A particle in a convex quadrilateral

The vertices are A(0, 0), B(7, 3), C(1, 5) and D(0, 3). Bound the lowest eigenvalue λ of the continuum −∇² with hard walls.

Bounds are rounded outwards (lower ones down, upper ones up), and mean energies are rounded up. Gaps and errors come from the printed bounds.

Each side has a linear function d that vanishes on it, and a point's distance from it is d/|∇d|.

side | function | length | value at (2, 3) | length/distance
AB | d₁ = 7y − 3x | √58 | 15 | 58/15
BC | d₂ = 16 − x − 3y | 2√10 | 5 | 4
CD | d₃ = 2x + 3 − y | √5 | 4 | 5/4
DA | d₄ = x | 3 | 2 | 3/2

The area is S = 17.5, the perimeter P = 19.176, and the last column adds up to Q = 10.617. As 7d₁ + 11d₂ + 16d₃ = 224, the inradius is R ≤ 224/(7√58 + 11√10 + 16√5) ≤ 1.809. With j = 2.4048255… the first zero of J₀, the classical inequalities for convex regions give:

name | inequality | bound
Hersch | λ ≥ (π/2R)² | 0.7539
Makai | λ ≥ (πP/4S)² | 0.7406
Faber–Krahn | λ ≥ πj²/S | 1.038
Pólya–Szegő | λ ≤ j²Q/2S | 1.755
Pólya | λ ≤ (πP/2S)² | 2.963

Next, |∇ψ|² = (1/2)(∂xψ − ∂yψ)² + (1/2)(∂xψ + ∂yψ)². The longest chords in these directions are (16/5)×(1, −1) (between C and (21/5, 9/5)) and 4×(1, 1) (between A and (4, 4)). On a chord t×v, the squared derivative along v costs at least π²/t², so λ ≥ π²(25/512 + 1/32) ≥ 0.7903.

Barta's bound is the infimum of −∇²φ/φ for a positive φ. With φ = d₁ d₂^0.9 d₃^0.2 d₄^0.8 that ratio is

0.9/d₂² + 0.8/d₃² + 0.16/d₄² + 32.4/(d₁d₂) + 5.2/(d₁d₃) + 4.8/(d₁d₄) − 0.36/(d₂d₃) + 1.44/(d₂d₄) − 0.64/(d₃d₄).

Exact Bernstein coefficients on 19 triangles show it to be at least 0.835. At (1.8, 2.8), where d = (14.2, 5.8, 3.8, 1.8), it is 0.8371. This bound is below Faber–Krahn's.

Crouzeix–Raviart elements prove λ₂ ≥ 2.68, so Temple's bound is mean − variance/(2.68 − mean). The trial states are d₁d₂d₃d₄ times a polynomial. The mean energy and variance below belong to the polynomial that is best for Temple, and Rayleigh's upper bound has its own.

degree | terms | mean | variance | Temple | Rayleigh | gap/Rayleigh | time
0 | 1 | 1.970 | 4.02 | no bound | 1.970 | – | 5 ms
1 | 3 | 1.473 | 0.752 | 0.849 | 1.441 | 41% | 6 ms
2 | 6 | 1.475 | 0.369 | 1.168 | 1.363 | 14% | 8 ms
4 | 15 | 1.725 | 0.417 | 1.288 | 1.343 | 4.1% | 10 ms
6 | 28 | 1.7371 | 0.401 | 1.311 | 1.336 | 1.9% | 20 ms
8 | 45 | 1.7334 | 0.3963 | 1.314 | 1.3337 | 1.5% | 30 ms

Lehmann–Goerisch with 541 quintic finite-element functions gives 1.331755 ≤ λ ≤ 1.331756. Measured from the latter, Temple's error at degree 8 is about 9.1 times Rayleigh's. At D, with 153.4°, ψ grows as r^1.17, but these polynomials as r².